Free energy of the spin-½ XYZ model on the stacked square–octagon lattice at T = 8

The infinite stacked square–octagon lattice has sites A, B, C and D in each cell (x,y,z). The bonds are A–A(0,0,1), A–B, A–C, A–D(0,−1,0), B–B(0,0,1), B–C(−1,0,0), B–D, C–C(0,0,1), C–D, D–D(0,0,1) and their translates, where a bare letter means cell 0. Each site has Pauli matrices X, Y, Z, and H is the sum of −XᵢXⱼ + 2 YᵢYⱼ − 3 ZᵢZⱼ over bonds. Bound f = −T ln tr e^(−H/T) per site.

Bounds are rounded outwards (lower ones down, upper ones up). Gaps and their scale Δ come from the printed numbers, and Δ is rounded up.

Cover the lattice with copies of a tile of N sites. The product of their Gibbs states gives Nf ≤ −T ln tr e^(−H_tile/T) + ⟨cut bonds⟩ (Gibbs–Bogoliubov).

The tile 1 = A, 2 = B, 3 = C, 4 = D has these levels.
even number of ↓: the characteristic polynomial has the factor E³ − 224E + 768, and the levels are −16.452, −12, 0 (×3), 3.645, 12, 12.808
odd number of ↓: −8, −4, 0 (×4), 4, 8
With them unrounded, the trace is e^(2.06) + e^(3/2) + e^(1) + e^(1/2) + 7 + … ≈ 25.701, and the cut bonds average zero, so f ≤ −6.4930.

These are the bounds from the most compact tiles found, with times that leave out that search.
N | bonds kept | f ≤ | time
4 | 4 of 10 | −6.4930 | <0.01 s
8 | 12 of 20 | −6.9926 | 0.01 s

Now order the sites by z, then y, then x, then letter. Give each a shield, a few earlier sites, and let h be its bonds to earlier sites. By strong subadditivity, f is at least the mean over sites of ⟨h⟩ − T[S(site and shield) − S(shield)]. Each term alone is at least −T ln λmax(R), where R is e^(−h/T) traced over the site.
A has the earlier neighbours D(0,−1,0), A(0,0,−1), and R has eigenvalues 2.000, 2.402, 2.739, 2.942. Its shield then grows by C(−1,0,0), C(0,0,−1), B(0,0,−1).
B has the earlier neighbours A, C(−1,0,0), B(0,0,−1), and R has eigenvalues 2.251 (×4), 2.852 (×2), 3.887 (×2). Its shield then grows by D(0,0,−1), A(0,1,−1).
C has the earlier neighbours A, C(0,0,−1), and R has eigenvalues 2.000, 2.402, 2.739, 2.942. Its shield then grows by B, B(1,0,−1), D(0,0,−1).
D has the earlier neighbours C, B, D(0,0,−1), and R has eigenvalues 2.251 (×4), 2.852 (×2), 3.887 (×2). Its shield then grows by A(0,1,−1), C(0,1,−1).
So −2 ln(2.942 × 3.887 × 2.942 × 3.887) gives f ≥ −9.75. The Markov entropy decomposition instead minimizes that mean over density matrices that agree wherever their images under H's symmetries overlap, with shields grown to k sites. Its gap to the best tiling's f ≤ −6.9926 is given relative to Δ = 2.96, the most that the best lower bound lets f lie below −T ln 2.
k | unknown averages | f ≥ | gap/Δ | time
2 | 57 | −9.2061 | 75% | 0.3 s
3 | 108 | −8.9425 | 66% | 0.4 s
4 | 345 | −8.6229 | 55% | 1 s
5 | 1614 | −8.4987 | 51% | 21 s

These are some uncertified averages in the density matrices that attain those bounds.
average | k = 2 | k = 3 | k = 5
⟨XX⟩ on A, A(0,0,1) | 0.161 | 0.154 | 0.155
⟨YY⟩ on A, A(0,0,1) | −0.236 | −0.229 | −0.212
⟨ZZ⟩ on A, A(0,0,1) | 0.674 | 0.686 | 0.672
⟨XX⟩ on A, B | 0.162 | 0.174 | 0.142
⟨YY⟩ on A, B | −0.237 | −0.249 | −0.196
⟨ZZ⟩ on A, B | 0.675 | 0.644 | 0.695
⟨XX⟩ on A, D(0,−1,0) | 0.161 | 0.155 | 0.140
⟨YY⟩ on A, D(0,−1,0) | −0.236 | −0.222 | −0.189
⟨ZZ⟩ on A, D(0,−1,0) | 0.674 | 0.676 | 0.710

With translations as the only lattice symmetry, k = 3 gives −8.9893. For comparison, the high-temperature series −T ln 2 − (35/2)T⁻¹ − 15T⁻² + (49/4)T⁻³ is no bound. It is set beside the bounds on f here.
T | k = 3 ≥ | tiles ≤ | series
32 | −22.967 | −22.517 | −22.742
16 | −12.746 | −11.783 | −12.240
8 | −8.943 | −6.992 | −7.943
4 | −8.449 | −5.539 | −7.894
2 | −8.678 | −5.288 | −12.355